The best order of 8 unequal parallel dipoles in a linear harmonic trap

8 classical particles move on the x axis: 4 of kind A (moment q = 2, trap energy 0.5x²), 3 of kind B (moment q = 3, trap energy 2x²) and 1 of kind C (moment q = 4, trap energy 1.5x²). A pair at distance r adds qq′/r³. Find the order in the ground state, and enclose its energy E₀.

Bounds, including the cost of other orders, are rounded outwards (lower ones down, upper ones up), and the closest rival's energy down and its slack up. Percentages come from the printed bounds.

Clusters first. Write each trap energy as kx²/2. The k total 19, so Lagrange's identity bounds the trap energy below by Σ_pairs kk′r²/38, and each pair can be minimized alone.
pair | number | energy | best r | minimum
AA | 6 | (1/38)r² + 4/r³ | 2.962 | 0.3848
AB | 12 | (2/19)r² + 6/r³ | 2.434 | 1.0397
AC | 4 | (3/38)r² + 8/r³ | 2.731 | 0.9816
BB | 3 | (8/19)r² + 9/r³ | 2.001 | 2.8092
BC | 3 | (6/19)r² + 12/r³ | 2.245 | 2.6521
So E₀ ≥ 35.09. The sum of a triple's three such pair energies has the minimum (certified as below) AAA 1.524 (×4), ABA 2.696 (×18), ACA 2.700 (×6), ABB 5.699 (×12), ABC 5.298 (×12), BBB 11.128 (×1), BBC 10.270 (×3). Each pair lies in 6 triples, and dividing the total by 6 gives E₀ ≥ 40.78. The 70 clusters of 4, divided by 15, give 47.40. The 56 clusters of 5, divided by 20, give 54.08.

In a fixed order each pair energy is convex in x′ − x, so it lies above its tangent at trial positions, a constant force 3qq′/r⁴. The particles then decouple. With G the net force on one from the others, minimizing kx²/2 − Gx gives E ≥ E_trial − Σ (kx − G)²/(2k) for that whole order. Take AABBBCAA at −4.37, −3.04, −1.74, −0.53, 0.65, 1.96, 3.33, 4.64. For each later particle, a row gives the distance, the pair energy and the force on that particle.
A₁ | 1.33, 1.70022, 3.835 | 2.63, 0.32983, 0.376 | 3.84, 0.10596, 0.083 | 5.02, 0.04743, 0.028 | 6.33, 0.03154, 0.015 | 7.7, 0.00876, 0.003 | 9.01, 0.00547, 0.002
A₂ | 1.3, 2.731, 6.302 | 2.51, 0.37943, 0.454 | 3.69, 0.11942, 0.097 | 5, 0.064, 0.038 | 6.37, 0.01548, 0.007 | 7.68, 0.00883, 0.003
B₃ | 1.21, 5.08027, 12.596 | 2.39, 0.65925, 0.828 | 3.7, 0.23691, 0.192 | 5.07, 0.04604, 0.027 | 6.38, 0.0231, 0.011
B₄ | 1.18, 5.47768, 13.926 | 2.49, 0.77729, 0.936 | 3.86, 0.10433, 0.081 | 5.17, 0.04342, 0.025
B₅ | 1.31, 5.33786, 12.224 | 2.68, 0.31171, 0.349 | 3.99, 0.09446, 0.071
C₆ | 1.37, 3.1112, 6.813 | 2.68, 0.41561, 0.465
A₇ | 1.31, 1.77929, 4.075
particle | G | kx | slack
A₁ | −4.342 | −4.37 | 0.00039
A₂ | −3.066 | −3.04 | 0.00034
B₃ | −6.976 | −6.96 | 3.2×10⁻⁵
B₄ | −1.835 | −2.12 | 0.010
B₅ | 2.235 | 2.6 | 0.017
C₆ | 6.127 | 5.88 | 0.010
A₇ | 3.205 | 3.33 | 0.0078
A₈ | 4.652 | 4.64 | 7.2×10⁻⁵
The rows' pair energies sum to 2.22921 + 3.31816 + 6.04557 + 6.40272 + 5.74403 + 3.52681 + 1.77929, and the trap adds 43.70290. The minimum for AABBBCAA is therefore in [72.703, 72.749].

trial for AABBBCAA | lower | upper | gap/E₀
equal spacing 1.3 from −4.45, matched to the equilibrium | 65.2 | 73.4 | 11%
equilibrium rounded to 0.1 | 59 | 74 | 21%
equilibrium rounded to 0.01 | 72.703 | 72.749 | 0.063%
equilibrium rounded to 0.001 | 72.74722 | 72.74748 | 0.00036%
Measured from the final upper bound, the cluster bounds leave 52%, 44%, 35% and 26%.

The closest rival, AAABBBCA, taken at −4.86, −3.57, −2.43, −1.24, −0.06, 1.12, 2.49, 4.08, has the unbalanced forces 0.02, 0.011, 0.172, −0.354, 0.05, 0.028, 0.099, 0.005, so it can't go below its energy less its slack, 73.976 − 0.033 = 73.943. Certifying all 140 orders (up to reflection) at their equilibria, in interval arithmetic, took 0.3 s. The table has the lowest 14 and the highest two.
rank | order | spacings | E, at least
1 | AABBBCAA | 1.33, 1.30, 1.21, 1.18, 1.31, 1.36, 1.31 | 72.74746
2 | AAABBBCA | 1.29, 1.14, 1.18, 1.18, 1.18, 1.37, 1.59 | 73.97
3 | AABBCBAA | 1.32, 1.30, 1.20, 1.24, 1.27, 1.29, 1.32 | 75.28
4 | AABBBACA | 1.32, 1.30, 1.20, 1.16, 1.10, 1.21, 1.55 | 76.73
5 | AAACBBBA | 1.27, 1.13, 1.25, 1.27, 1.17, 1.24, 1.52 | 76.93
6 | AAABBCBA | 1.28, 1.14, 1.18, 1.18, 1.25, 1.31, 1.51 | 77.59
7 | AAABCBBA | 1.28, 1.13, 1.18, 1.25, 1.24, 1.24, 1.52 | 78.48
8 | AABABBCA | 1.31, 1.27, 1.07, 1.06, 1.17, 1.36, 1.58 | 78.56
9 | AACBBABA | 1.31, 1.36, 1.30, 1.16, 1.08, 1.10, 1.49 | 79.12
10 | AAABBBAC | 1.29, 1.14, 1.18, 1.18, 1.17, 1.15, 1.28 | 79.37
11 | AABBABCA | 1.32, 1.29, 1.19, 1.04, 1.05, 1.35, 1.57 | 79.39
12 | AACABBBA | 1.29, 1.34, 1.16, 1.07, 1.16, 1.24, 1.52 | 79.80
13 | AAAABBBC | 1.26, 1.11, 1.04, 1.11, 1.16, 1.19, 1.45 | 80.70
14 | AACBABBA | 1.30, 1.35, 1.29, 1.04, 1.04, 1.22, 1.51 | 81.18
139 | BACAAABB | 1.07, 1.12, 1.05, 0.89, 0.89, 0.99, 1.21 | 117.41
140 | BBAAAACB | 1.21, 0.98, 0.88, 0.88, 0.89, 1.06, 1.27 | 120.48
The first equilibrium's energy is at most 72.74747. So 72.74746 ≤ E₀ ≤ 72.74747, and the ground state is AABBBCAA. Any inequivalent order costs at least 1.2 more, about 1.6% of E₀.